The magnetization curve of the spin-½ Heisenberg ladder with unequal legs

Each cell n ∈ ℤ has spins aₙ and bₙ of length ½ (ħ = 1), and

H = H₀ − h Sᶻ_total, with H₀ = Σₙ [aₙ·aₙ₊₁ + 1.5 bₙ·bₙ₊₁ + 0.5 aₙ·bₙ].

Bound M, the ground state's Sᶻ per cell, for h ≥ 0.

Bounds on energies, M and h are rounded outwards (lower ones down, upper ones up). Widths come from the printed bounds.

Let e(h) be the ground-state energy per cell. At h = 2.1, the translates of

K = a₂·a₃ + 0.75 b₁·b₂ + 0.75 b₂·b₃ + 0.25 a₂·b₂ + 0.25 a₃·b₃ − aᶻ₂ − 1.1 aᶻ₃ − 0.5 bᶻ₁ − 1.1 bᶻ₂ − 0.5 bᶻ₃

add up to H. The lowest sectors of K begin at −1.446 for total Sᶻ = −½ (10 states), −1.775 for ½ (10), −1.783 for 3/2 (5) and −1.35 for 5/2 (1). So e(2.1) ≥ −1.783.

Below, L ≤ e comes in the same way from clusters of up to eleven spins, with optimized weights. These are separate certificates, which are not printed, and L(2.1) = −1.686 improves on the bound from K. A matrix-product state with ⟨H₀⟩ ≤ ε and magnetization m (both rounded safely) gives e ≤ U = ε − hm, rounded up. Reversing all spins shows that M ≥ 0 for h > 0. A ground state at h is a trial state at h′, so (h′ − h)M ≤ U(h) − L(h′), and the best h′ on each side gives the last column. A cluster certificate proves M = 1 for h > 3.310.

h | ε | m | U | L | proved M
0 | −1.1782 | 0 | −1.1782 | −1.221 | within ±0.13
0.3 | −1.1686 | 0.0399 | −1.1805 | −1.229 | 0 to 0.19
0.6 | −1.1371 | 0.1105 | −1.2034 | −1.254 | 0 to 0.25
0.9 | −1.0854 | 0.1793 | −1.2467 | −1.292 | 0.02 to 0.32
1.2 | −1.0075 | 0.2533 | −1.3114 | −1.352 | 0.09 to 0.40
1.5 | −0.8952 | 0.3363 | −1.3996 | −1.435 | 0.17 to 0.48
1.8 | −0.7338 | 0.4339 | −1.5148 | −1.546 | 0.27 to 0.58
2.1 | −0.5011 | 0.5529 | −1.6621 | −1.686 | 0.38 to 0.69
2.4 | −0.248 | 0.6659 | −1.8461 | −1.871 | 0.53 to 0.76
2.7 | −0.0641 | 0.7382 | −2.0572 | −2.073 | 0.62 to 0.82
3 | 0.1458 | 0.8117 | −2.2893 | −2.303 | 0.72 to 0.88
3.3 | 0.6454 | 0.9683 | −2.5499 | −2.5516 | 0.82 to 1
3.6 | 0.75 | 1 | −2.85 | −2.85 | 1

The trial magnetization rises at every step of this grid until it saturates.

At h = 1.8, the rows 1.2 and 2.1 give (−1.352 + 1.5148)/0.6 ≤ M ≤ (−1.5148 + 1.686)/0.3. That interval depends on the cluster (a run of sites in the order a₁, b₁, a₂, …) as follows. The row b₁…b₃ beats the −1.783 of K on the same cluster, because K has simple weights in place of the optimal ones.

best of up to three clusters of each length, by the sum of both L | L(1.2) | L(2.1) | M(1.8) | width, as a part of saturation | time
a₁…b₂ | −1.896 | −1.955 | 0 to 1 | 100% | 0.04 s
b₁…b₃ | −1.608 | −1.771 | 0 to 0.86 | 86% | 0.07 s
a₁…b₃ | −1.468 | −1.764 | 0.07 to 0.84 | 77% | 0.1 s
b₁…b₄ | −1.426 | −1.717 | 0.14 to 0.68 | 54% | 0.1 s
a₁…b₄ | −1.388 | −1.712 | 0.21 to 0.66 | 45% | 0.4 s
b₁…b₅ | −1.372 | −1.699 | 0.23 to 0.62 | 39% | 0.9 s
a₁…b₅ | −1.365 | −1.695 | 0.24 to 0.61 | 37% | 2 s
first table (up to 11 spins) | −1.352 | −1.686 | 0.27 to 0.58 | 31% | 3 s

The rounded table can't prove an exactly flat plateau, but it limits how wide one can be. A state of magnetization M has ⟨H₀⟩ ≥ L + hM for every row of the first table. To be a ground state it must lie at or below every trial energy, which is possible only between the fields listed here for chosen values of M.

M | ⟨H₀⟩ ≥ | lowest h | highest h
0 | −1.221 | 0 | (−1.0854 + 1.221)/0.1793 ≤ 0.76
1/2 | −0.636 | (−0.636 + 0.8952)/(0.5 − 0.3363) ≥ 1.58 | (−0.248 + 0.636)/(0.6659 − 0.5) ≤ 2.34